Free energy of the spin-½ XY ferromagnet on the medial trellis lattice with two types of bond at T = 4

The infinite medial trellis lattice has sites A to E in each cell (x,y). With a bare letter meaning cell 0, the bonds of type 1 are the translates of A–B, A–B(1,0), B–C, B–C(−1,0), D–E and D–E(−1,0); those of type 2 are the translates of A–D(1,−1), A–E(0,−1), C–D and C–E. Each site has Pauli matrices X, Y, Z, and H is the sum of −XᵢXⱼ − YᵢYⱼ over bonds of type 1 and −(1/4) XᵢXⱼ − (1/4) YᵢYⱼ over bonds of type 2. Bound f = −T ln tr e^(−H/T) per site.

Bounds are rounded outwards (lower ones down, upper ones up). Gaps and their scale Δ come from the printed numbers, and Δ is rounded up.

Cover the lattice with copies of a tile of N sites. The product of their Gibbs states gives Nf ≤ −T ln tr e^(−H_tile/T) + ⟨cut bonds⟩ (Gibbs–Bogoliubov). For a lower bound, put bonds related by H's symmetries in one class, and divide each coupling in the tile by the share of its class that the tiles keep. H is then the mean of that tiling's symmetric images, and as f is concave in H, Nf is at least the scaled tile's free energy.

The tile 1 = A, 2 = B, 3 = C, 4 = D, 5 = E has these levels, with Sᶻ = ΣZᵢ/2.
Sᶻ = ±1/2: −4.995, −2.881, −1.975, 2 − 2√2, −0.214, 0.113, 0.977, 2, 2.973, 2 + 2√2
Sᶻ = ±3/2: on ↑↑↑↑↓, ↑↑↑↓↑, ↑↑↓↑↑, ↑↓↑↑↑, ↓↑↑↑↑, [0, −2, −1/2, 0, 0; −2, 0, −1/2, 0, 0; −1/2, −1/2, 0, −2, 0; 0, 0, −2, 0, −2; 0, 0, 0, −2, 0] gives −2.973, −2, 0.118, 2, 2.855
Sᶻ = ±5/2: 0
With them unrounded, the trace is 2e^(1.25) + 2e^(0.74) + 2e^(0.72) + 2e^(1/2) + 2e^(0.49) + … ≈ 38.84, and the cut bonds average zero, so f ≤ −2.9275. Scaling 1–2, 2–3, 3–4, 3–5, 4–5 by 2 makes the trace 2e^(2.50) + 2e^(1.49) + 2e^(1.44) + 2e^(1) + 2e^(0.99) + … ≈ 67.23, so f ≥ −3.3665.

These are the bounds from the tiles found to keep the most squared coupling, with times that leave out that search.
N | bonds kept | f ≥ | f ≤ | time
5 | 5 of 10 | −3.3665 | −2.9275 | 0.02 s
10 | 13 of 20 | −3.1883 | −3.0004 | 0.1 s

Now order the sites by y, then x, then letter. Give each a shield, a few earlier sites, and let h be its bonds to earlier sites. By strong subadditivity, f is at least the mean over sites of ⟨h⟩ − T[S(site and shield) − S(shield)]. Each term alone is at least −T ln λmax(R), where R is e^(−h/T) traced over the site.
A has the earlier neighbours D(1,−1), E(0,−1), and R has eigenvalues 2.000, 2.016 (×2), 2.031. Its shield then grows by A(−1,0), C(−1,0), D(2,−1).
B has the earlier neighbours A, C(−1,0), A(−1,0), and R has eigenvalues 2.128 (×4), 2.399 (×2), 2.942 (×2). Its shield then grows by E(−1,0), D(2,−1).
C has the earlier neighbour B, and R = 2.128. Its shield then grows by A, E(−1,0), D(2,−1), E(1,−1).
D has the earlier neighbours C, E(−1,0), and R has eigenvalues 2.072, 2.136 (×2), 2.200. Its shield then grows by D(−1,0), E(−2,0), A.
E has the earlier neighbours D, C, and R has eigenvalues 2.072, 2.136 (×2), 2.200. Its shield then grows by A, E(−1,0), D(2,−1).
So −(4/5) ln(2.031 × 2.942 × 2.128 × 2.200 × 2.200) gives f ≥ −3.30. The Markov entropy decomposition instead minimizes that mean over density matrices that agree wherever their images under H's symmetries overlap, with shields grown to k sites. Its gap to the best tiling's f ≤ −3.0004 is given relative to Δ = 0.312, the most that the best lower bound lets f lie below −T ln 2.
k | unknown averages | f ≥ | gap/Δ | time
1 | 25 | −3.1876 | 60% | 0.4 s
2 | 25 | −3.1413 | 45% | 0.3 s
3 | 76 | −3.1208 | 39% | 0.5 s
4 | 304 | −3.0862 | 28% | 0.9 s
5 | 1260 | −3.0840 | 27% | 6 s

These are some uncertified averages in the density matrices that attain those bounds.
average | k = 1 | k = 2 | k = 5
⟨XX⟩ on A, B | 0.350 | 0.311 | 0.247
⟨XX⟩ on D, E | 0.249 | 0.249 | 0.238
⟨XX⟩ on A, D(1,−1) | 0.097 | 0.097 | 0.077
⟨XX⟩ on A, C(−1,0) | 0.563 | 0.428 | 0.064
⟨XX⟩ on A, A(−1,0) | 0.563 | 0.428 | 0.064
⟨XX⟩ on C(−1,0), A(−1,0) | 0.563 | 0.170 | 0.108
⟨XX⟩ on C, E(−1,0) | 0.286 | 0.286 | 0.029

With translations as the only lattice symmetry, k = 3 gives −3.1298. For comparison, the high-temperature series −T ln 2 − (5/4)T⁻¹ − (1/20)T⁻² + (1027/1920)T⁻³ is no bound. It is set beside the bounds on f here.
T | k = 3 ≥ | tiles ≤ | series
16 | −11.179 | −11.148 | −11.169
8 | −5.721 | −5.660 | −5.701
4 | −3.121 | −3.000 | −3.080
2 | −2.045 | −1.815 | −1.957
1 | −1.757 | −1.396 | −1.458